Ground-state conditions on ⟨X⟩ for the transverse-field Ising antiferromagnet on the stacked anisotropic triangular lattice, J = (1, 0.5, 0.6), h = 3

Spins 1/2 with Pauli matrices X, Y, Z sit on the infinite stacked anisotropic triangular lattice (identical layers directly above each other). Its 3D cell has one site (A), and A(0,1,0) is A shifted by (0,1,0) cells. Each cell's four bonds form three symmetry classes:
class 1, J₁ = 1: A–A(0,1,0), A–A(1,−1,0) (in a layer, making sheets)
class 2, J₂ = 0.5: A–A(1,0,0) (in a layer, making chains)
class 3, J₃ = 0.6: A–A(0,0,1) (between layers, making chains)
H = Σ J ZᵢZⱼ − h Σ Xᵢ counts each bond once, with h = 3. Bound x, the mean of ⟨X⟩ over the sites, from both sides, for every periodic state that has the least energy per site, e.

Bounds and ranges are rounded outwards (lower ends down, upper ends up). Widths and percentages come from the printed numbers.

Let z₁, z₂, z₃ be the means of ⟨ZZ⟩ over each class and x that of ⟨X⟩ over the sites. Then e = 2z₁ + 0.5 z₂ + 0.6 z₃ − 3x. A ground state is stationary, ⟨[H, O]⟩ = 0 for any local O. It is also stable, ⟨P†[H, P]⟩ ≥ 0, as no local operator P can lower its energy (Bratteli–Kishimoto–Robinson). Both conditions are linear in the state, so they survive averaging over symmetries.

Call A site 0 and its neighbours A(0,1,0), A(0,−1,0), A(1,−1,0), A(−1,1,0), A(1,0,0), A(−1,0,0), A(0,0,1), A(0,0,−1) sites 1 to 8. Then
  [H, Z₀]/2i = 3Y₀
  [H, Y₀]/2i = −3Z₀ − X₀Z₁ − X₀Z₂ − X₀Z₃ − X₀Z₄ − 0.5 X₀Z₅ − 0.5 X₀Z₆ − 0.6 X₀Z₇ − 0.6 X₀Z₈
For P = aZ₀ + ibY₀, stability reads a²(3x) + 2ab(3) + b²(3x − 4z₁ − z₂ − 1.2 z₃) ≥ 0 for all real a and b. So x > 0 and, since |⟨ZZ⟩| ≤ 1, the determinant gives 3x² + 6.2 x ≥ 3. That alone proves x ≥ 0.404.
Stationarity of Y₀Z₁, with equivalent strings merged, is
  −x + 3⟨Y₀Y₁⟩ − 3z₁ − ⟨X₀Z₁Z₂⟩ − ⟨X₀Z₁Z₃⟩ − ⟨X₀Z₁Z₄⟩ − 0.5 ⟨X₀Z₁Z₅⟩ − 0.5 ⟨X₀Z₁Z₆⟩ − 1.2 ⟨X₀Z₁Z₇⟩ = 0.

Any state bounds e from above. These repeat a unit along the given cell vectors, perhaps with commuting or disjoint gates on top, so that interval arithmetic can evaluate them on the infinite lattice.
optimized unit | repeated by | e ≤
two unentangled spins | (1,0,0) (0,1,1) (0,1,−1) | −3.1714
two spins with 8 commuting gates exp(−iθSᶻSᶻ), one a bond, in local axes | (1,0,0) (0,1,1) (0,1,−1) | −3.2226
one 16-site cluster | (3,−2,0) (1,2,0) (0,0,2) | −3.2015
one 12-site cluster joined by three 4-site gates | (2,−2,0) (1,2,0) (0,0,2) | −3.2197

The matrix ⟨P†Q⟩ over any list of operators is positive semidefinite in every state. A ground state averaged over symmetries keeps its energy, so entries can be equated under translations and 8 point operations, and many vanish or coincide by spin symmetries and time reversal. Optimizing over the remaining entries, or moments, is a semidefinite program, whose dual certificate is verified in interval arithmetic. The list is centred on A, with 1 included, and reach is the sum of an operator's sites' distances from the centre, in bonds. This positivity uses X, Y, Z to reach 2 (105); H's own bond strings to reach 4 (82); other Pauli strings on bonds to reach 2 (112). Stability uses X, Y, Z to reach 1 (27); bond strings to reach 1 (72). The equations come from those short products O of two listed operators whose commutator needs no new moment. Each row minimizes and maximizes x, and also e where no trial energy is assumed.
row | constraints | moments | equations | x | width, of the possible 2 | e | seconds for x
1 | positivity, and e at most the unentangled state's | 999 | 0 | 0.583 to 0.977 | 20% | ≥ −3.2595 | 2
2 | positivity, and e at most the best trial state's | 999 | 0 | 0.664 to 0.939 | 14% | ≥ −3.2595 | 2
3 | positivity and stationarity, with no trial state | 999 | 13 | −0.923 to 0.949 | 94% | −3.2590 to 3.8423 | 2
4 | row 3, and stability for P on one site | 999 | 13 | 0.694 to 0.949 | 13% | −3.2590 to −3.0076 | 2
5 | row 3, and stability for sums of one-site operators | 999 | 13 | 0.718 to 0.949 | 12% | −3.2590 to −3.1274 | 2
6 | row 5, with bond strings in those sums | 1205 | 43 | 0.761 to 0.949 | 9.4% | −3.2578 to −3.1713 | 6
7 | row 6 without stationarity | 1205 | 0 | 0.749 to 0.952 | 10% | −3.2595 to −3.1662 | 5
8 | row 6, and e at most the best trial state's | 1205 | 43 | 0.761 to 0.914 | 7.7% | ≥ −3.2578 | 4
9 | row 8 with longer lists | 3199 | 233 | 0.766 to 0.899 | 6.7% | ≥ −3.2459 | 50

Row 9 takes X, Y, Z to reach 3 (273) for positivity and X, Y, Z to reach 2 (105) for stability. The trial energy alone (row 2) leaves a window of 0.275, stability and stationarity alone (row 6) leave 0.188, and together (row 8) they leave 0.153.

The rows' certificates aren't printed. Row 9 gives the best lower bound on e, and a trial state the best upper one. So −3.2459 ≤ e ≤ −3.2226, which is 0.0512 to 0.0745 below the unentangled state's −3.1714. Diagonalizing 16 sites with periods (2,−2,−1) (1,2,−1) (1,0,2) gives an uncertified −3.2043, which the upper bound rules out for the infinite lattice.
The result is 0.766 ≤ x ≤ 0.899, from row 9. The unentangled state has 0.714, which is ruled out, and the best trial state has 0.784. Row 8 also bounds other symmetry-averaged means:
mean | proved range
z₁ | −0.443 to −0.177
z₂ | −0.092 to 0.381
z₃ | −0.432 to −0.153
ZZ on A–A(1,0,1) (2 steps apart) | −0.403 to 0.088
ZZ on A–A(0,1,1) (2 steps apart) | 0.072 to 0.406
ZZ on A–A(1,1,1) (3 steps apart) | −0.266 to 0.423

At other fields, row 6 needs no trial state to give:
h | x | e | width of e's range, relative to its lower end
1 | 0.240 to 0.827 | −2.2203 to −1.2578 | 43%
2 | 0.494 to 0.911 | −2.5951 to −2.2155 | 15%
4 | 0.933 to 0.968 | −4.1618 to −4.1399 | 0.53%
5 | 0.970 to 0.979 | −5.1254 to −5.1167 | 0.17%
7 | 0.987 to 0.989 | −7.0889 to −7.0864 | 0.035%